Choosing operators to bound an electron attachment energy: 6 electrons in 5 orbitals of dimethylformamide with its C4–O bond stretched to 2.10 Å

Dimethylformamide (C₃H₇NO, SMILES CN(C)C=O, with its heavy atoms numbered from the left), with its C4–O bond stretched from 1.21 to 2.10 Å. Bond lengths in Å: C4–H12 1.11. We keep 6 electrons in 5 delocalized RHF/6-31G orbitals, named by their main parts, and freeze the other 34. Filled in the mean field: 1 = σ(C4–H12) + σ(C4–O), 2 = σ(C4–H12) − σ(C4–O), 3 = p(O). Empty: 4 = σ*(C4–O), 5 = σ*(C4–H12).

Let a_p and b_p remove an up and a down electron from orbital p, and E_pq = a_p†a_q + b_p†b_q. Then H = Σ h_pq E_pq + ½ Σ (pq|rs) (E_pq E_rs − δ_qr E_ps) is defined by these rounded integrals, with h_pq = h_qp and (pq|rs) = (qp|rs) = (rs|pq). Any others are set to zero. That can drop small repulsion integrals, apart from their mean field, which we add to h. With that and the rounding, this H is only a model of the active space. Energies are in millihartree.
h11 = −2693, h22 = −2474, h33 = −2322, h44 = −2346, h55 = −1730, h12 = 92, h14 = −61, h15 = −227, h24 = −43, h25 = −62, h45 = 35
(11|11) = 659, (11|22) = 443, (11|33) = 221, (11|44) = 291, (11|55) = 614, (22|22) = 531, (22|33) = 347, (22|44) = 421, (22|55) = 433, (33|33) = 771, (33|44) = 644, (33|55) = 209, (44|44) = 681, (44|55) = 277, (55|55) = 634
(12|12) = 64, (14|14) = 19, (15|15) = 132, (23|23) = 8, (24|24) = 111, (25|25) = 54, (34|34) = 33, (45|45) = 16
(11|12) = 54, (11|14) = 26, (11|15) = 40, (11|24) = −99, (11|25) = −19, (11|45) = 40, (22|12) = −50, (22|14) = 35, (22|15) = 61, (22|24) = −68, (22|25) = 52, (22|45) = −13, (33|12) = −49, (33|14) = −20, (33|15) = 22, (33|24) = 151, (33|25) = 6, (33|45) = −40, (44|12) = −58, (44|14) = −8, (44|15) = 40, (44|24) = 123, (44|25) = 16, (44|45) = −40, (55|12) = 66, (55|14) = 13, (55|15) = 3, (55|24) = −100, (55|25) = −17, (55|45) = 35
(12|14) = −22, (12|15) = −37, (12|24) = −2, (12|25) = −22, (12|45) = 12, (13|23) = −2, (13|34) = −3, (14|15) = 30, (14|24) = −29, (14|25) = 10, (14|45) = 3, (15|24) = −21, (15|25) = 54, (15|45) = −12, (23|34) = 14, (24|25) = −19, (24|45) = −15, (25|45) = −22, (34|35) = −3

Let E₁ be the lowest energy of this finite-basis H for 6 electrons with total spin 0 (sector 1), and E₂ that for 7 electrons with total spin 1/2 (sector 2), in the same orbitals. To bound E₂ − E₁ we need both energies from both sides. ⟨H⟩ is linear in the moments γ_pq = ⟨E_pq⟩ and Γ(pq|rs) = ⟨E_pq E_rs⟩ − δ_qr γ_ps, the spin-free one- and two-electron reduced density matrices (RDMs). As H is real, we can take the state to be real, with γ_pq = γ_qp and Γ(pq|rs) = Γ(rs|pq) = Γ(qp|sr). Minimizing ⟨H⟩ over all values of the moments that meet a chosen set of necessary conditions is a semidefinite program, and gives a lower bound (the variational 2-RDM method, or bootstrap).

Our operators are the excitations E_pq, the triplet excitations M_pq = √6 b_p†a_q, the singlet pairs S_pq = b_q a_p + b_p a_q, the triplet pairs T_pq = √6 a_q a_p, the hole pairs S† and T†, and c_p = √2 a_p and c†. The square roots only clear fractions. Averaging a state over all directions of its spin leaves γ and Γ unchanged, so we always do so, for trial states too. Then γ and Γ determine the averages of our operators' products. Normal ordering gives
⟨E_pq†E_rs⟩ = δ_pr γ_qs + Γ(qp|rs)
⟨M_pq†M_rs⟩ = 3δ_pr γ_qs − Γ(qp|rs) − 2Γ(qs|rp)
⟨S_pq†S_rs⟩ = Γ(pr|qs) + Γ(ps|qr)
For holes, add 2δ_pq w_rs + 2δ_rs w_pq − δ_ps w_rq − δ_rq w_ps to each Γ(pq|rs), where w = δ − γ.

The N-representability conditions that we impose are:
- Sum rules, two for the number of electrons and one for the total spin: in sector 1, Σ γ_pp = 6, Σ_r Γ(pq|rr) = 5γ_pq and Σ_r Γ(pr|rq) = −γ_pq, and in sector 2, Σ γ_pp = 7, Σ_r Γ(pq|rr) = 6γ_pq and Σ Γ(pq|qp) = −12.
- Box bounds: 0 ≤ γ_pp ≤ 2, 0 ≤ Γ(pp|qq) ≤ 4, and any other γ is within ±1 and Γ within ±2.
- ⟨A†A⟩ ≥ 0 for each single operator A above.
- The square O†O has ⟨O†O⟩ ≥ 0 for every real combination O of the operators in a chosen basis, so that their moment matrix ⟨A†B⟩ is positive semidefinite. It has a block for each type of operator, and the constant 1 counts as type E. Complete blocks give the P (S, T), Q (S†, T†) and G (E, M) conditions.

This H is small enough to diagonalize, so we do that first. To make a trial state for each sector, we take the main kets of its exact lowest state, and optimize and round their amplitudes. Each trial state, which we don't normalize, gives an upper bound. In its kets, pq creates the singlet pair a_p†b_q† + a_q†b_p†, pp creates a_p†b_p†, and a lone p creates a_p†.
ψ₁ = 200|11 22 33⟩ − 27|11 22 44⟩ − 24|11 33 44⟩ − 14|22 33 55⟩ + 9|11 24 33⟩ − 7|11 33 55⟩ + 7|12 33 55⟩ − 5|12 33 44⟩ + 4|11 33 45⟩ − 4|22 33 45⟩ + 3|15 24 33⟩ − 2|14 22 33⟩ − 2|22 33 44⟩ + 2|22 44 55⟩ + 2|33 44 55⟩ − |15 33 44⟩
Its energy is U₁ ≈ −9154.878, and its correlation energy, counted from its first ket, is 38. The orbitals hold 1.98, 1.96, 1.97, 0.07 and 0.02 electrons.

ψ₂ = 500|11 22 33 4⟩ + 105|11 33 44 2⟩ − 34|22 33 55 4⟩ − 22|11 33 55 4⟩ − 19|15 22 33 4⟩ − 18|11 25 33 4⟩ + 17|12 33 55 4⟩ − 12|11 33 55 2⟩ − 11|22 33 44 1⟩ − 9|11 33 44 5⟩ − 9|15 33 44 2⟩ + 7|11 24 33 5⟩ + 7|22 33 44 5⟩ − 7|33 44 55 2⟩ − 6|22 33 55 1⟩ + 4|33 44 55 1⟩
Its energy is U₂ ≈ −8962.877, and its correlation energy, counted from the determinant of its most occupied natural orbitals, is 16.9. The orbitals hold 1.98, 1.95, 2.00, 1.04 and 0.03 electrons. We also solve each sector with complete blocks beforehand, and use those bounds and the exact energies to decide when to stop.

Each sector's gap is its U minus its lower bound, a gain is a rise of that bound, and the window on E₂ − E₁ is the sum of the two gaps. We use one basis for both sectors. We start with the operators that come nearest to annihilating ψ₁:
Block E: all but the constant, E11, E22, E33, E41, E42, E43, E51, E52 and E53
Block M: all but M41, M42, M43, M51, M52 and M53
Block S: all but S11, S12, S13, S22, S23 and S33
Block S†: all but S44†, S45† and S55†
Block T: all but T12, T13 and T23
Block T†: all but T45†
Block c: c4, c5
Block c†: c1†, c2†, c3†
The bounds are then −10531 and −10315.

At each step we look for single operators or groups of up to three that would rule out either sector's minimizer, and shortlist them by cheap estimates that use the trial states. We try each candidate by solving both sectors again, and keep the one that narrows the window most per operator. Those that we show or work through are picked afterwards: the winner, the best for each sector alone, and a sample that favours the better ones. We give each with the lowest eigenvalue that its block would have at each sector's minimizer. It can gain only where that is negative. Choices are made before rounding, and ties or very near ties are broken arbitrarily. Gains, losses and computed bounds follow from the rounded gaps, so a very small gain or loss shows as zero. Moments, matrix entries, weights and other diagnostics are each rounded from unrounded values, so they can disagree in the last digits, or show as zero when small. Numbers are computed in floating point unless they are called proved. Proved bounds are rounded outwards, and their differences come from the printed numbers. By the minimizer we mean the optimal moments, taken near their analytic centre if they aren't unique.

Step 1. The gaps are 1376 and 1352. We try 19 candidates, and show 8.
The minimizer in sector 1 has Γ(14|15) = −2 (−0.04 in ψ₁; coefficient 60 in ⟨H⟩, counting every term with this moment), Γ(15|24) = 2 (0.06 in ψ₁; coefficient −42 in ⟨H⟩), γ11 = 1.66, γ44 = 1.13, Γ(14|41) = −1.01, Γ(14|42) = 0.10, Γ(15|51) = −0.31 and Γ(24|42) = −0.85. For O = E51 + 0.9 E14 − 0.9 E24,
⟨O†O⟩ = [γ11 + Γ(15|51)] + 0.81[γ44 + Γ(14|41)] + 0.81[γ44 + Γ(24|42)] + 1.8Γ(14|15) − 1.8Γ(15|24) − 1.62Γ(14|42) = 1.35 + 0.10 + 0.23 − 3.60 − 3.60 − 0.16 = −5.68, against 1.9 in ψ₁.
add | eigenvalue in sector 1 | in sector 2 | gain in sector 1 | in sector 2
E41, E42, E51 | −6.6 | −6.3 | 1014 | 1125
E41, E51, E52 | −6.6 | −6.2 | 922 | 1012
E51 | −3.5 | −3.1 | 563 | 628
M42 | −10 | −9.3 | 398 | 429
M51 | −9.3 | −8.0 | 477 | 575
M52 | −10 | −8.1 | 354 | 420
S44† | −8.0 | −8.0 | 427 | 442
S55† | −6.6 | −5.3 | 583 | 564
We keep E51.

Step 2. The gaps are 813 and 724. We try 19 candidates, and show 8.
The minimizer in sector 1 has Γ(14|14) = −2 (−0.02 in ψ₁; coefficient 19 in ⟨H⟩), Γ(34|34) = −2 (−0.26 in ψ₁; coefficient 33 in ⟨H⟩), γ44 = 1.14 (0.07 in ψ₁), γ11 = 1.56, γ33 = 1.00, Γ(11|11) = 1.12, Γ(13|13) = 0.00, Γ(33|33) = 0 and Γ(44|44) = 0.45. For O = S44† + 0.7 S11† + 0.7 S33†,
⟨O†O⟩ = [4 − 4γ44 + 2Γ(44|44)] + 0.49[4 − 4γ11 + 2Γ(11|11)] + 0.49[4 − 4γ33 + 2Γ(33|33)] + 2.8Γ(14|14) + 2.8Γ(34|34) + 1.96Γ(13|13) = 0.34 + 0.00 + 0.00 − 5.60 − 5.60 + 0.00 = −10.86, against 3.1 in ψ₁.
add | eigenvalue 1 | eigenvalue 2 | gain 1 | gain 2
E41 | −3.2 | −3.0 | 175 | 191
E41, E42, E52 | −5.5 | −5.4 | 567 | 611
E42 | −3.2 | −3.1 | 350 | 418
M42 | −10 | −10 | 415 | 449
S12 | −3.5 | −3.5 | 124 | 137
S22 | −5.6 | −5.3 | 317 | 270
S44† | −8.0 | −8.0 | 430 | 443
T45† | −2.8 | −1.4 | 36 | 53
We keep S44†, which puts a singlet pair into σ*(C4–O).

The dual solution is a certificate: it writes ⟨H⟩ as the bound plus nonnegative terms, such as weighted squares. A term's slack is its value in ψ, so the slacks add up to the gap and show where the bound, or ψ, falls short. In a tight certificate, an operator's square can therefore have a large weight only if the operator nearly annihilates ψ. A certificate's split into squares isn't unique, so squares that we quote in different places can come from different splits.

Step 3. The gaps are 383 and 280.7. We try 15 candidates, and show 9.
Sector 2. Slack in each block or other part of the certificate, leaving out any that rounds to zero: box bounds 231, E 32, M 8, S 2, S† 6, T† 2.
Sector 2. Terms with most slack, taking at most one from each block: 54(2 + Γ(25|25)) has 104; 38(2 − Γ(24|25)) has 75.
Sector 2. The off-diagonal moments that lower the minimizer's energy most, relative to ψ₂, are Γ(25|25) = −2 (−0.08 in ψ₂; coefficient 54 in ⟨H⟩), Γ(24|25) = 2 (0.02 in ψ₂; coefficient −38 in ⟨H⟩), Γ(24|33) = −0.62 (−0.40 in ψ₂; coefficient 302 in ⟨H⟩) and Γ(15|25) = −0.54 (−0.07 in ψ₂; coefficient 108 in ⟨H⟩).
The minimizer in sector 1 has Γ(14|25) = −2 (−0.03 in ψ₁; coefficient 20 in ⟨H⟩), Γ(24|25) = 2 (0.04 in ψ₁; coefficient −38 in ⟨H⟩), γ22 = 1.59, γ44 = 1.09, Γ(14|41) = −0.99, Γ(14|42) = 0.02, Γ(24|42) = −0.73 and Γ(25|52) = −0.37. For O = E52 + 0.9 E14 − 0.8 E24,
⟨O†O⟩ = [γ22 + Γ(25|52)] + 0.81[γ44 + Γ(14|41)] + 0.64[γ44 + Γ(24|42)] + 1.8Γ(14|25) − 1.6Γ(24|25) − 1.44Γ(14|42) = 1.22 + 0.08 + 0.23 − 3.60 − 3.20 − 0.03 = −5.30, against 1.9 in ψ₁.
add | eigenvalue 1 | eigenvalue 2 | gain 1 | gain 2
E41 | −1.6 | −1.6 | 42 | 44.2
E52 | −2.8 | −2.6 | 219 | 230.3
M42 | −5.8 | −6.0 | 101 | 118.6
M43 | −5.1 | −4.8 | 15 | 13.2
M51 | −2.6 | −2.2 | 41 | 51.9
M53 | −4.4 | −3.7 | 9 | 9.9
S45† | −5.4 | −5.5 | 130 | 125.2
S55† | −3.5 | −2.7 | 182 | 128.3
T45† | −1.6 | −1.3 | 34 | 61.0
We keep E52.

Step 4. The gaps are 164.3 and 50.4. We try 18 candidates, and show 8.
The minimizer in sector 2 has Γ(34|35) = 2 (0.00 in ψ₂; coefficient −6 in ⟨H⟩), γ33 = 1.91, γ44 = 1.08, Γ(34|43) = −0.99 and Γ(35|53) = −0.04. For O = E34 − 0.6 E53,
⟨O†O⟩ = [γ44 + Γ(34|43)] + 0.36[γ33 + Γ(35|53)] − 1.2Γ(34|35) = 0.09 + 0.67 − 2.40 = −1.64, against 0.71 in ψ₂.
add | eigenvalue 1 | eigenvalue 2 | gain 1 | gain 2
E11 | −0.29 | −0.083 | 32.4 | 2.1
E42 | −0.18 | −0.047 | 13.7 | 6.5
E53 | −1.1 | −1.2 | 6.5 | 9.8
M42 | −0.35 | −0.24 | 4.7 | 7.7
M53 | −4.3 | −3.7 | 9.1 | 9.8
S33 | −3.5 | −2.5 | 11.2 | 9.9
S45† | −3.6 | −3.6 | 32.0 | 17.2
S55† | −0.85 | −0.23 | 69.1 | 13.9
We keep S55†, which puts a singlet pair into σ*(C4–H12).

Step 5. The gaps are 95.2 and 36.5. We try 17 candidates, and show 7.
Sector 1. Terms with most slack: the square of E14 − 0.98 E24 + 0.58 E51 + 0.32 E52 + … with weight 45 has 33; the square of S22† − 0.66 S15† + 0.59 S44† − 0.49 S12† + … with weight 33 has 22.
Sector 2. Slack by part: box bounds 12.0, E 14.0, M 5.0, S 1.3, S† 2.6, T† 1.6.
Sector 2. Terms with most slack: 6.0(2 − Γ(34|35)) has 12; the square of E24 − 0.69 E14 − 0.36 E15 − 0.34 E55 + … with weight 181 has 10.
The minimizer in sector 1 has Γ(34|35) = 2 (0.00 in ψ₁; coefficient −6 in ⟨H⟩), Γ(33|33) = 0.59 (1.97 in ψ₁), γ33 = 1.29, γ44 = 0.82, γ55 = 0.43, Γ(44|55) = 0.61 and Γ(45|54) = −0.11. For O = S33† − 0.9 S45†,
⟨O†O⟩ = [4 − 4γ33 + 2Γ(33|33)] + 0.81[2 − γ44 − γ55 + Γ(44|55) + Γ(45|54)] − 3.6Γ(34|35) = 0.02 + 1.01 − 7.20 = −6.17, against 1.6 in ψ₁.
add | eigenvalue 1 | eigenvalue 2 | gain 1 | gain 2
E11 | −0.18 | −0.032 | 20.8 | 1.0
E22 | −0.12 | −0.033 | 13.4 | 1.2
E41 | −0.14 | −0.10 | 6.0 | 8.2
M41 | −0.50 | −0.29 | 4.3 | 9.3
M51 | −0.50 | −0.13 | 8.4 | 3.5
S33 | −3.2 | −2.5 | 11.7 | 10.7
S45† | −3.7 | −3.6 | 38.0 | 21.7
We keep S45†, which puts a singlet pair into σ*(C4–O) and σ*(C4–H12).

Step 6. The gaps are 57.2 and 14.80. We try 22 candidates, and show 6.
The minimizer in sector 1 has Γ(11|44) = 1.13 (0.14 in ψ₁), Γ(33|33) = 0.90 (1.97 in ψ₁), γ33 = 1.44 (1.97 in ψ₁), γ11 = 1.82, γ44 = 0.64, Γ(11|11) = 1.68, Γ(11|33) = 2.75, Γ(33|44) = 0.35 and Γ(44|44) = 0.31. For O = E11 − E33 − 0.7 E44,
⟨O†O⟩ = [γ11 + Γ(11|11)] + [γ33 + Γ(33|33)] + 0.49[γ44 + Γ(44|44)] − 2Γ(11|33) − 1.4Γ(11|44) + 1.4Γ(33|44) = 3.50 + 2.34 + 0.47 − 5.50 − 1.58 + 0.49 = −0.28, against 0.075 in ψ₁.
add | eigenvalue 1 | eigenvalue 2 | gain 1 | gain 2
1 | −0.043 | −0.0066 | 4.9 | 0.57
E11, E33 | −0.40 | −0.012 | 37.1 | 3.39
E11, E33, E42 | −0.46 | −0.049 | 49.3 | 10.06
E11, E42 | −0.24 | −0.048 | 22.4 | 5.94
E22 | −0.086 | −0.0081 | 7.5 | 0.64
T45† | −0.23 | −0.15 | 6.7 | 10.89
We keep E11 and E33. To see why E33 and E11 go together, note that E33|11 22 33⟩ = E11|11 22 33⟩. So this ket of ψ₁ is annihilated by E33 − E11. Its square averages to 0.10 in ψ₁, against 3.9 for E33 alone. The new certificate in sector 1 has E11 in the square of E55 − 0.93 E24 + 0.76 E11 − 0.7 E33 + …, with weight 111, and its cross terms with E11 supply −156 of the coefficient −198 of Γ(11|24) in ⟨H⟩.

Step 7. The gaps are 20.05 and 11.41. We try 17 candidates, and show 8.
The minimizer in sector 1 has Γ(15|24) = 0.28 (0.06 in ψ₁; coefficient −42 in ⟨H⟩), γ11 = 1.97, γ22 = 1.92, γ55 = 0.035, Γ(15|15) = −0.18, Γ(15|42) = −0.03, Γ(15|51) = −0.013 and Γ(24|42) = −0.04. For O = E15 − 0.1 E42 + 0.1 E51,
⟨O†O⟩ = [γ55 + Γ(15|51)] + 0.01[γ22 + Γ(24|42)] + 0.01[γ11 + Γ(15|51)] − 0.2Γ(15|24) + 0.2Γ(15|15) − 0.02Γ(15|42) = 0.022 + 0.019 + 0.020 − 0.056 − 0.036 + 0.001 = −0.030, against 0.015 in ψ₁.
add | eigenvalue 1 | eigenvalue 2 | gain 1 | gain 2
E41 | −0.021 | −0.032 | 2.50 | 2.26
E42 | −0.087 | −0.043 | 12.19 | 6.67
M41 | −0.0047 | −0.049 | 0.04 | 3.04
M42 | −0.035 | −0.10 | 0.71 | 3.46
M51 | −0.024 | −0.0052 | 0.49 | 0.08
M52 | −0.018 | −0.043 | 0.33 | 1.19
S33 | −0.0012 | −0.000012 | 0.02 | 0.00
T45† | −0.017 | −0.12 | 0.65 | 8.01
We keep E42.

Step 8. The gaps are 7.86 and 4.74. We try 18 candidates, and show 6.
Sector 1. Slack by part: E 4.9, M 0.8, S 0.1, S† 1.7, T† 0.4.
Sector 1. Terms with most slack: the square of E55 − 0.88 E24 + 0.67 E11 − 0.62 E33 + … with weight 146 has 3.1; the square of S22† + 0.82 S11† − 0.29 S24† + 0.25 S14† + … with weight 94 has 1.0.
The minimizer in sector 2 has Γ(45|54) = −0.034 (−0.015 in ψ₂; coefficient 16 in ⟨H⟩) and Γ(14|45) = 0.018 (0.039 in ψ₂; coefficient 6 in ⟨H⟩). For A = E45, B = E21 and C = E41,
⟨A†A⟩ = γ55 + Γ(45|54) = 0.0024
⟨A†B⟩ = Γ(12|45) = −0.0041, ⟨B†B⟩ = γ11 + Γ(12|21) = 0.051
⟨A†C⟩ = γ15 + Γ(14|45) = −0.0431, ⟨B†C⟩ = Γ(12|41) = 0.201, ⟨C†C⟩ = γ11 + Γ(14|41) = 0.95
So O = A − 0.5B + 0.14C has ⟨O†O⟩ = −0.0023, against 0.012 in ψ₂.
add | eigenvalue 1 | eigenvalue 2 | gain 1 | gain 2
E41 | −0.0059 | −0.013 | 1.06 | 1.07
M41 | −0.0023 | −0.028 | 0.04 | 1.86
M41, M51, M52 | −0.020 | −0.039 | 1.06 | 3.11
M43 | −0.0069 | 0 | 0.05 | 0.00
M51 | −0.0074 | −0.0067 | 0.22 | 0.18
T45† | −0.0019 | −0.055 | 0.05 | 3.13
We keep T45†, which puts a triplet pair into σ*(C4–O) and σ*(C4–H12). The new certificate in sector 2 has T45† in the square of T25† − 0.45 T12† − 0.21 T45† + 0.04 T24† + …, with weight 106, and its cross terms with T45† supply −20 of the coefficient −42 of Γ(15|24) in ⟨H⟩.

Step 9. The gaps are 7.81 and 1.612. We try 18 candidates, and show 7.
Sector 1. Off the diagonal, the energy is lowered most by Γ(11|24) = 0.175 (0.150 in ψ₁; coefficient −198 in ⟨H⟩), Γ(24|24) = −0.27 (−0.23 in ψ₁; coefficient 111 in ⟨H⟩) and γ14 = 0.006 (−0.017 in ψ₁; coefficient −122 in ⟨H⟩).
Sector 2. Terms with most slack: the square of E44 + E24 − 0.93 E55 − 0.72 E11 + … with weight 89 has 0.36; the square of M25 − 0.55 M11 − 0.48 M12 − 0.31 M45 + … with weight 42 has 0.29.
The minimizer in sector 1 has Γ(33|55) = 0.050 (0.038 in ψ₁) and Γ(35|53) = −0.007 (−0.019 in ψ₁; coefficient 0 in ⟨H⟩). For A = M35, B = M34 and C = M43,
⟨A†A⟩ = 3γ55 − 2Γ(33|55) − Γ(35|53) = 0.0006
⟨A†B⟩ = 3γ45 − 2Γ(33|45) − Γ(34|53) = −0.0016, ⟨B†B⟩ = 3γ44 − 2Γ(33|44) − Γ(34|43) = 0.167
⟨A†C⟩ = −3Γ(34|35) = −0.075, ⟨B†C⟩ = −3Γ(34|34) = 0.82, ⟨C†C⟩ = 3γ33 − 2Γ(33|44) − Γ(34|43) = 5.68
So O = A − 0.2B + 0.04C has ⟨O†O⟩ = −0.0021, against 0.0015 in ψ₁.
add | eigenvalue 1 | eigenvalue 2 | gain 1 | gain 2
1 | −0.0021 | −0.00023 | 0.65 | 0.039
E22 | −0.0051 | −0.00055 | 0.65 | 0.039
E22, E41 | −0.0084 | −0.0010 | 1.73 | 0.145
E41 | −0.0054 | −0.0010 | 1.03 | 0.127
M43 | −0.0072 | 0 | 0.05 | 0.000
M52 | −0.0037 | −0.010 | 0.03 | 0.546
S12 | −0.000075 | −0.00010 | 0.00 | 0.001
We keep E41.

Step 10. The gaps are 6.78 and 1.485. We try 17 candidates, and show 7.
The minimizer in sector 1 has Γ(25|25) = −0.112 (−0.07 in ψ₁; coefficient 54 in ⟨H⟩), Γ(55|55) = 0.0122 (0.017 in ψ₁), Γ(11|11) = 1.98, Γ(12|12) = 0.01, Γ(15|15) = −0.147 and Γ(22|22) = 1.94. For O = S55 + 0.07 S11 + 0.06 S22,
⟨O†O⟩ = 2Γ(55|55) + 0.0098Γ(11|11) + 0.0072Γ(22|22) + 0.28Γ(15|15) + 0.24Γ(25|25) + 0.0168Γ(12|12) = 0.0244 + 0.0194 + 0.0140 − 0.0412 − 0.0269 + 0.0002 = −0.0101, against 0.012 in ψ₁.
add | eigenvalue 1 | eigenvalue 2 | gain 1 | gain 2
1 | −0.0021 | −0.00018 | 0.70 | 0.018
M43 | −0.0080 | 0 | 0.07 | 0.000
M51, M52 | −0.016 | −0.017 | 1.00 | 0.859
M52 | −0.0027 | −0.0084 | 0.02 | 0.483
S11 | −0.011 | −0.0062 | 0.28 | 0.149
S11, S22 | −0.030 | −0.016 | 0.85 | 0.382
S12 | −0.000007 | −0.00024 | 0.00 | 0.001
We keep M51 and M52. Note that M15|22 33 55⟩ = −M51|11 22 33⟩. These kets have amplitudes −14 and 200 in ψ₁, so they cancel in M15 − 0.07 M51. Its square averages to 0.0095 in ψ₁, against 0.038 for M15 alone. The new certificate in sector 1 has M51 in the square of M15 + 0.42 M25 + 0.33 M55 − 0.09 M51 + …, with weight 71, and its cross terms with M51 supply 39 of the coefficient 132 of Γ(15|15) in ⟨H⟩.

Step 11. The gaps are 5.78 and 0.626. We try 13 candidates, and show 5.
Sector 1. Terms with most slack: the square of E55 − 0.84 E24 + 0.73 E11 − 0.68 E33 + … with weight 150 has 3.0; the square of S22† − 0.44 S12† + 0.3 S11† + 0.27 S14† + … with weight 111 has 0.6.
The minimizer in sector 1 has Γ(45|45) = −0.015 (0.006 in ψ₁; coefficient 16 in ⟨H⟩) and Γ(25|25) = −0.101 (−0.067 in ψ₁; coefficient 54 in ⟨H⟩). For A = S55, B = S44, C = S24 and D = S22,
⟨A†A⟩ = 2Γ(55|55) = 0.033
⟨A†B⟩ = 2Γ(45|45) = −0.030, ⟨B†B⟩ = 2Γ(44|44) = 0.179
⟨A†C⟩ = 2Γ(25|45) = 0.016, ⟨B†C⟩ = 2Γ(24|44) = −0.025, ⟨C†C⟩ = Γ(22|44) + Γ(24|42) = 0.07
⟨A†D⟩ = 2Γ(25|25) = −0.201, ⟨B†D⟩ = 2Γ(24|24) = −0.56, ⟨C†D⟩ = 2Γ(22|24) = 0.21, ⟨D†D⟩ = 2Γ(22|22) = 3.87
So O = A + 0.5B − 0.4C + 0.15D has ⟨O†O⟩ = −0.026, against 0.056 in ψ₁.
add | eigenvalue 1 | eigenvalue 2 | gain 1 | gain 2
1 | −0.0019 | −0.00016 | 0.48 | 0.044
M41 | −0.0043 | −0.0016 | 0.20 | 0.023
M42 | −0.014 | −0.00094 | 0.09 | 0.004
S11, S12, S22 | −0.042 | −0.010 | 1.04 | 0.237
S22 | −0.020 | −0.0030 | 0.07 | 0.009
We keep the constant.

Step 12. The gaps are 5.30 and 0.582. We try 13 candidates, and show 7.
The minimizer in sector 1 has Γ(25|25) = −0.102 (−0.067 in ψ₁; coefficient 54 in ⟨H⟩) and Γ(15|25) = −0.073 (−0.067 in ψ₁; coefficient 108 in ⟨H⟩). For A = S55, B = S12, C = S11 and D = S22,
⟨A†A⟩ = 2Γ(55|55) = 0.0323
⟨A†B⟩ = 2Γ(15|25) = −0.145, ⟨B†B⟩ = Γ(11|22) + Γ(12|21) = 1.94
⟨A†C⟩ = 2Γ(15|15) = −0.281, ⟨B†C⟩ = 2Γ(11|12) = 0.01, ⟨C†C⟩ = 2Γ(11|11) = 3.96
⟨A†D⟩ = 2Γ(25|25) = −0.203, ⟨B†D⟩ = 2Γ(12|22) = 0.00, ⟨C†D⟩ = 2Γ(12|12) = 0.02, ⟨D†D⟩ = 2Γ(22|22) = 3.88
So O = A + 0.1B + 0.07C + 0.05D has ⟨O†O⟩ = −0.0076, against 0.0033 in ψ₁.
add | eigenvalue 1 | eigenvalue 2 | gain 1 | gain 2
M41 | −0.0036 | −0.0017 | 0.22 | 0.018
M41, M42 | −0.023 | −0.0035 | 0.36 | 0.039
M42 | −0.016 | −0.0021 | 0.13 | 0.006
M53 | −0.00039 | 0 | 0.00 | 0.000
S11 | −0.0049 | −0.0020 | 0.06 | 0.026
S11, S12, S22 | −0.031 | −0.0095 | 0.96 | 0.211
S11, S22, S33 | −0.034 | −0.0066 | 0.46 | 0.053
We keep S11, S12 and S22. Note that S55|22 33 55⟩ = S11|11 22 33⟩. These kets have amplitudes −14 and 200 in ψ₁, so they cancel in S55 + 0.07 S11. Its square averages to 0.014 in ψ₁, against 0.033 for S55 alone. The new certificate in sector 1 has S11 in the square of S55 − 0.46 S25 + 0.27 S45 + 0.08 S11 + …, with weight 71, and its cross terms with S11 supply 24 of the coefficient 132 of Γ(15|15) in ⟨H⟩.

With 16 operators added, the gaps are 4.34 and 0.371. We stop here, because little is left to gain in this way. Complete blocks would leave 4.06 and 0.368.

The sum-of-squares certificate for the conditions that we chose, rounded to rational numbers and verified in exact arithmetic, proves E₁ ≥ −9159.23. These are some of its main squares:
weight | operator | slack
394 | E15 + 0.28 E25 + 0.16 E14 + 0.46 + … | 0.35
137 | E24 − 0.89 E55 − 0.8 E11 + 0.56 E33 + … | 1.73
133 | S22† − 0.42 S12† − 0.3 S24† + 0.19 S14† + … | 0.23
45 | S33† + 0.23 S24† + 0.16 S44† − 0.09 S14† + … | 0.14
Since E15 puts an electron into the nearly full orbital 1, it nearly annihilates ψ₁, and its square averages to only 0.015 there.

The sum-of-squares certificate for the conditions that we chose, rounded to rational numbers and verified in exact arithmetic, proves E₂ ≥ −8963.248. These are some of its main squares:
weight | operator | slack
423 | E15 + 0.34 E25 + 0.12 E14 + 0.47 + … | 0.029
202 | S25† − 0.43 S15† − 0.23 S45† − 0.23 S11† + … | 0.003
83 | T25† − 0.25 T12† − 0.21 T45† + 0.16 T24† + … | 0.046
61 | E44 + 0.69 E24 + 0.54 E33 − 1.23 + … | 0.078
Since E15 puts an electron into the nearly full orbital 1, it nearly annihilates ψ₂, and its square averages to only 0.018 there.

With the trial states, we have proved −9159.23 ≤ E₁ ≤ −9154.87 and −8963.25 ≤ E₂ ≤ −8962.87, and so 191.62 ≤ E₂ − E₁ ≤ 196.36. In particular, sector 1 is the lower. This holds for this rounded H, and is not a bound for the real molecule. Our earlier diagonalization gave E₂ − E₁ ≈ 192.53.